An electron in a hexagonal nanocrystal with 18 facets

In nm, the crystal is cut out by x − z ≤ 4, 2x + z ≤ 5 and x + 2z ≤ 7, with their images under rotations by 60° about z. Bound the lowest eigenvalue λ of the continuum −∇² with hard walls, and the confinement energy 38.1λ/m meV for an effective mass of m = 0.1 electron masses.

Bounds are rounded outwards (lower ones down, upper ones up). Gaps, percentages and energies in meV come from the printed bounds.

facet | copies | corners | area | distance from (0, 0, −1/2) | copies×area/distance
x − z = 4 | 6 | (0, 0, −4), (3, √3, −1), (3, −√3, −1) | 3√6 | 7√2/4 | 72√3/7
2x + z = 5 | 6 | (3, −√3, −1), (3, √3, −1), (1, √3/3, 3), (1, −√3/3, 3) | 8√15/3 | 11√5/10 | 160√3/11
x + 2z = 7 | 6 | (1, −√3/3, 3), (1, √3/3, 3), (0, 0, 7/2) | √15/6 | 8√5/5 | 5√3/8

The volume is 21√3 + 88√3/3 + 8√3/3 = 53√3, and a ball of that volume has a lower level (Faber–Krahn), so λ ≥ 1.260. A trial state that is constant on scaled copies of the surface gives λ ≤ π²Σ(area/distance)/(3×volume) ≈ π²×44.091/(3×91.799), at most 1.581.

The section at height z has the area S = 32√3 + 16√3 z + 2√3 z² for −4 ≤ z ≤ −1, 25√3/2 − 5√3 z + √3 z²/2 for −1 ≤ z ≤ 3 and 98√3 − 56√3 z + 8√3 z² for 3 ≤ z ≤ 7/2. By Faber–Krahn in the plane it costs at least V = (2.4048255…)²π/S, so the lowest level of −f″ + Vf is a lower bound. With each slab's least V, integrate −f″ + Vf = 1.1f downwards from f(7/2) = 0:

down to z | largest S | V ≥ | −f′/f
3 | 3.464 | 5.24 | 2.65
2.5 | 5.413 | 3.35 | 1.70
2 | 7.794 | 2.33 | 1.27
1.5 | 10.61 | 1.71 | 0.974
1 | 13.86 | 1.31 | 0.728
0.5 | 17.54 | 1.03 | 0.507
0 | 21.65 | 0.839 | 0.297
−0.5 | 26.20 | 0.693 | 0.075
−1 | 31.18 | 0.582 | −0.189
−1.5 | 31.18 | 0.582 | −0.510
−2 | 21.65 | 0.839 | −0.870
−2.5 | 13.86 | 1.31 | −1.34
−3 | 7.794 | 2.33 | −1.99
−3.5 | 3.464 | 5.24 | −1.73
−4 | 0.8660 | 20.9 | 4.22

With no node, λ ≥ 1.1. Among states even under x → −x and y → −y, Liu's Crouzeix–Raviart bound (8961 faces) puts the first two levels above 1.26 and 2.27. Given the second, Lehmann–Goerisch turns each Ritz upper bound into a lower one, here with polynomials on 61 tetrahedra:

degree | functions | lower | upper | gap/upper | time
2 | 79 | 1.331 | 1.379 | 3.5% | 10 ms
3 | 268 | 1.3579 | 1.3612 | 0.24% | 30 ms
4 | 638 | 1.35964 | 1.36019 | 0.040% | 70 ms
6 | 2165 | 1.359953 | 1.360034 | 0.0060% | 0.4 s

With 1.359953 ≤ λ ≤ 1.360034, the energy is 518.142 to 518.173 meV, of which Faber–Krahn proves 93% and the slices 81%. The lowest level that is odd under x → −x lies in [2.7951, 2.7969], by the same method, so it is 546.76 to 547.48 meV higher.